Band bottom of a hexagonal array of dots and antidots with space group P6̄m2

A particle in the infinite continuum has H = −∇²/(4π²) + V. The cell is spanned by two unit vectors 120° apart and a perpendicular one of length 0.8. With centres in fractional coordinates, V = −0.5 in a ball of radius 0.14 centred at (0, 0, 0); V = 0.5 in a ball of radius 0.28 centred at (1/3, 2/3, 0); and V = 0 elsewhere. Bound its least energy E₀.

Bounds are rounded outwards (lower ones down, upper ones up), and each term in a sum's upper bound is rounded up. Percentage widths come from the printed numbers.

The balls fill f = (4π/3)×0.14³/(0.8×√3/2) ≈ 0.01659 and (4π/3)×0.28³/(0.8×√3/2) ≈ 0.132722 of the cell. So ⟨V⟩ ≈ 0.058066, its variance is σ² ≈ 0.03396, and −0.5 ≤ E₀ ≤ 0.0581. Wave vectors are listed in the reciprocal basis, so exp(2πi G·r) is periodic for integers G = (h, j, l), and |G|² = (4/3)[h² + hj + j² + 1.171875l²]. The ground state is periodic, and every wave but the constant has kinetic energy t = |G|² ≥ 4/3. Temple's bound is ⟨V⟩ − σ²/(4/3 − 0.5 − ⟨V⟩) ≥ 0.0142. Capping all those t at 4/3 lowers H to 4/3 + V minus 4/3 times the projector on the constant. So E is a lower bound if 4/3 + V − E is positive, with harmonic mean at least 4/3. At E = 0.0353 that mean is 1/(0.01659/(4/3 − 0.5353) + 0.132722/(4/3 + 0.4647) + 0.850688/(4/3 − 0.0353)) ≈ 1.33339.

The Fourier coefficients are V(G) = Σ V f F S, where F = 3(sin x − x cos x)/x³ at x = 2π|G| × radius, and S is the mean of exp(−2πi G·r) over the centres. Let w sum |V(G)|² over a set of equivalent G, so that by Parseval the w total σ². Off the constant, H ≥ t − 0.5, so by the Schur complement any E below 5/6 with Σ w/(t − 0.5 − E) ≤ ⟨V⟩ − E is a lower bound. Try E = 0.0343, with F and w calculated from unrounded values:

G | count | t | x | F | S | w | w/(t − 0.5343) ≤
(1, 0, 0) | 6 | 4/3 | 1.02, 2.03 | 0.901, 0.644 | 1, −0.5 − 0.866i | 0.01320 | 0.01652
(0, 0, 1) | 2 | 1.5625 | 1.10, 2.20 | 0.884, 0.593 | 1, 1 | 0.002049 | 0.00200
(1, 0, 1) | 12 | 139/48 | 1.50, 2.99 | 0.793, 0.348 | 1, −0.5 − 0.866i | 0.008723 | 0.00370
(1, 1, 0) | 6 | 4 | 1.76, 3.52 | 0.723, 0.200 | 1, 1 | 0.000317 | 0.00010
(2, 0, 0) | 6 | 16/3 | 2.03, 4.06 | 0.644, 0.074 | 1, −0.5 + 0.866i | 0.000475 | 0.00010
(1, 1, 1) | 12 | 5.5625 | 2.07, 4.15 | 0.631, 0.058 | 1, 1 | 2.41×10⁻⁵ | 0.00001
(0, 0, 2) | 2 | 6.25 | 2.20, 4.40 | 0.593, 0.014 | 1, 1 | 3.14×10⁻⁵ | 0.00001
(2, 0, 1) | 12 | 331/48 | 2.31, 4.62 | 0.559, −0.017 | 1, −0.5 + 0.866i | 0.000210 | 0.00004

The remaining 0.00893, or 26% of σ², has t ≥ 91/12 and adds at most 0.00127. The total, 0.02375, is under ⟨V⟩ − E ≥ 0.02376, so E₀ ≥ 0.0343, which is worse than 0.0353.

Now keep all waves below t = Λ, and write [g] for a function's matrix in them. Schur's bound subtracts ([V²] − [V]²)/(Λ − 0.5 − E) from [V]. Capping the kinetic energy at Λ replaces [V] by [1/(Λ + V − E)]⁻¹ − Λ + E, since a positive g is at least [1/g]⁻¹. Either way, E is a lower bound if t plus that matrix has no eigenvalue below E.

waves | Λ | Ritz (upper) | Schur | capped | width/(⟨V⟩ − E₀) | time
1 | 4/3 | 0.059 | 0.016 | 0.035 | 186% | 4 ms
21 | 4 | 0.0458 | 0.0430 | 0.0434 | 19% | 7 ms
47 | 6.90 | 0.0457 | 0.0442 | 0.0443 | 11% | 15 ms
149 | 14.1 | 0.04528 | 0.04489 | 0.04491 | 2.9% | 0.1 s
393 | 26.9 | 0.04522 | 0.04506 | 0.04506 | 1.2% | 1.0 s
977 | 148/3 | 0.045186 | 0.045126 | 0.045126 | 0.47% | 14 s

So 0.045126 ≤ E₀ ≤ 0.045186. The table's percentages take ⟨V⟩ − E₀ as 0.01288. From 149 waves on, the width falls about as Λ^−1.5. The Ritz state has kinetic energy 0.011, and 2.2% and 9.0% of its weight in the two sets of balls, which fill 1.7% and 13%.

Second-order perturbation theory has Σw/t ≈ 0.00990 + 0.00131 + 0.00301 + 0.00008 + 0.00009 + 4×10⁻⁶ + 0.00001 + 0.00003, plus at most 0.00118. Its energy, in [0.0424, 0.0437], is provably too low.

At other strengths:

V scaled by | ⟨V⟩ | capped, one wave | E₀ from 393 waves
−1 | −0.0581 | −0.0901 | [−0.07562, −0.07541]
0.25 | 0.0145 | 0.0129 | [0.01361, 0.01363]
1 | 0.0581 | 0.0353 | [0.04506, 0.04522]
4 | 0.2323 | −0.7214 | [0.0752, 0.0778]